Consistent marginals for a spin-½ Heisenberg strip with six sites, one triangle and one pendant spin per cell

Each cell n ∈ ℤ has spins aₙ, bₙ, cₙ, dₙ, fₙ and gₙ of length ½ (ħ = 1), and

H = Σₙ [aₙ·bₙ + bₙ·cₙ + aₙ·cₙ + cₙ·fₙ + fₙ·aₙ₊₁ + dₙ·fₙ + dₙ·gₙ].

Bound the ground-state energy per cell, e, by requiring a cluster's density matrix to look translation invariant.

Gaps and percentages come from the printed, rounded numbers.

On the consecutive sites a₁, b₁, c₁, d₁, f₁, g₁, a₂, b₂ (written a₁…b₂), sharing each term equally among its copies gives

K = (1/2) (a₁·b₁ + a₂·b₂) + b₁·c₁ + a₁·c₁ + c₁·f₁ + f₁·a₂ + d₁·f₁ + d₁·g₁,

whose translates add up to H. The lowest sectors of K begin at −2.571 for total spin 0 (14 multiplets), −2.7005 for 1 (28) and −1.883 for 2 (20). So e ≥ −2.701 (bounds are verified and rounded outwards). Averaged over translations, the true state has the same reduced density matrix (marginal) on a₁b₁ and a₂b₂, and minimizing ⟨K⟩ under that condition raises the bound to −2.555. To see what matters, each row below requires one more operator to have the same mean on all its copies in the cluster. Each was picked for its gain and simplicity, from up to 13 tried at that step.

operator | copies' means in the previous optimal density matrix | e ≥ | part of the full gain so far
aₙ·bₙ | 0.25, −0.41 | −2.555 | 100%

The multipliers of these conditions add terms that cancel between translates. Rounded, they give the certificate

K′ = 0.75 a₁·b₁ + 0.25 a₂·b₂ + b₁·c₁ + a₁·c₁ + c₁·f₁ + f₁·a₂ + d₁·f₁ + d₁·g₁.

The lowest sectors of K′ begin at −2.553 for total spin 0, −2.5594 for 1 and −1.868 for 2. So e ≥ −2.560. The last row's −2.555 uses the multipliers before rounding, in a separate certificate.

Matrix-product states of bond dimension χ give e ≤ −2.082 (χ = 2), −2.441 (χ = 4), −2.496 (χ = 8), −2.497 (χ = 16) and −2.498 (χ = 32). The best product state found has −1.375, so the correlation energy is about 1.123. The table's three lower bounds impose no condition, equal means for the terms of H, and equal marginals. The gap from the third to −2.498 is given relative to the correlation energy.

best cluster tried of each length | states | no condition | terms of H | marginals | gap | time
a₁…a₂ | 128 | −2.605 | −2.605 | −2.605 | 9.5% | 0.1 s
a₁…b₂ | 256 | −2.701 | −2.555 | −2.555 | 5.1% | 0.2 s
a₁…c₂ | 512 | −2.605 | −2.531 | −2.531 | 2.9% | 0.3 s
g₁…c₃ | 1024 | −2.605 | −2.531 | −2.529 | 2.8% | 0.2 s
f₁…c₃ | 2048 | −2.659 | −2.531 | −2.523 | 2.2% | 1 s
a₁…g₂ | 4096 | −2.643 | −2.530 | −2.523 | 2.2% | 8 s

Hence −2.523 ≤ e ≤ −2.498. The lower bound comes from the marginals on a₁…g₂, by a separate certificate that is not printed. On a₁…g₂, operators outside H close 22% of the gap left at −2.530.

uncertified mean | optimum on 8 spins | on 12 | trial state
aₙ·bₙ | −0.478 | −0.408 | −0.184
bₙ·cₙ | −0.128 | −0.408 | −0.569
aₙ·cₙ | −0.128 | 0.102 | 0.048
cₙ·fₙ | −0.454 | −0.444 | −0.335
fₙ·aₙ₊₁ | −0.449 | −0.444 | −0.539
dₙ·fₙ | −0.230 | −0.230 | −0.235
dₙ·gₙ | −0.687 | −0.689 | −0.686